A Delsarte–Yudin test of orthogonal simplices with 3, 3, 4 and 4 vertices as a ground state of 1/r⁴ on S⁹

N = 14 classical particles lie on the unit sphere in ℝ¹⁰, and r is the chord between two. The energy E sums 1/r⁴ over all 91 pairs, and E₀ is its minimum. The candidate is the vertices of regular simplices of 3, 3, 4 and 4 points, centred at 0 in mutually orthogonal subspaces.

Bounds are rounded outwards (lower ones down, upper ones up). Unlike other decimals, differences from a bound (also as percentages) use its printed value.

The simplices contain 6 pairs with inner product −1/2 and 12 pairs with inner product −1/3, and the other 73 pairs are orthogonal.

With t = x·y = 1 − r²/2, a pair has f(t) = 1/(2 − 2t)². The zonal polynomials of S⁹ are P₁ = t, P₂ = (10t² − 1)/9, P₃ = (4t³ − t)/3, P₄ = (56t⁴ − 24t² + 1)/33, P₅ = (224t⁵ − 140t³ + 15t)/99, … Decimals are calculated from unrounded values, and then rounded.
t | partners n (mean) | f | P₂ | P₃ | P₄ | P₅
−1/2 | 6/7 | 1/9 | 1/6 | 0 | −1/22 | 1/33
−1/3 | 12/7 | 9/64 | 1/81 | 5/81 | −79/2673 | −179/24057
0 | 73/7 | 1/4 | −1/9 | 0 | 1/33 | 0
So E/N = ½ Σ n f = 989/672. The candidate's structure factors S_k = 1 + Σ n P_k are S₁ = 0, S₂ = 1/189, S₃ = 209/189, S₄ = 7649/6237, S₅ = 8125/8019, so it's a 1-design. Any configuration's S_k are sums of squares, and for h = Σ c_k P_k,
2E/N = 14c₀ − h(1) + Σ n (f − h) + Σ_(k≥1) c_k S_k.
A bound needs h ≤ f and c₁, c₂, … ≥ 0.

Interpolating f at its own −1/2, −1/2, −1/3, −1/3, 0, 0 gives Newton coefficients 1/9, 4/27, 25/144, 17/96, 23/96, 29/96, and h = 11839/34560 + (72449/96768) P₁ + (25603/26880) P₂ + (7435/9216) P₃ + (1177/2688) P₄ + (957/7168) P₅. It proves E₀/N ≥ 0.6870, and misses the candidate by (c₂S₂ + c₃S₃ + c₄S₄ + c₅S₅)/2 ≈ 0.785.

In an ideal 2-design, the 13 partners would have Σt = −1, Σt² = 2/5. Radau quadrature puts them at −1 and the root of 20t + 1, with weights 0.37, 12.63. The divided differences of f at −1, −1/20, −1/20 are
order 0: 1/16, 100/441, 100/441
order 1: 305/1764, 4000/9261
order 2: 2525/9261
Newton's products expand as
t + 1 = 1 + P₁
(t + 1)(t + 1/20) = 3/20 + (21/20) P₁ + (9/10) P₂
So h = 4549/16464 + (45/98) P₁ + (505/2058) P₂. The slack f − h = (25/9261)(t + 1)(t + 1/20)²(143 − 101t)/(1 − t)² is nonnegative on [−1, 1). Hence E₀/N ≥ (14c₀ − h(1))/2 = (14 × 4549/16464 − 769/784)/2, and
1.4436 ≤ E₀/N ≤ 1.4718.

These bounds differ by 0.0282, which is 2.5% of the 1.13 saved over random positions. Of the slack, 35.9% comes from t = −1/2, 43.9% from t = −1/3, 17.9% from t = 0 and 2.3% from S₂. The candidate is not a ground state: numerical descent reaches a verified E/N ≤ 1.4677, which is below the candidate's E/N by 0.00403, or 14% of the gap. So 1.4436 ≤ E₀/N ≤ 1.4677.

Lower degrees give 1.401 (degree 1, contacts at −0.077).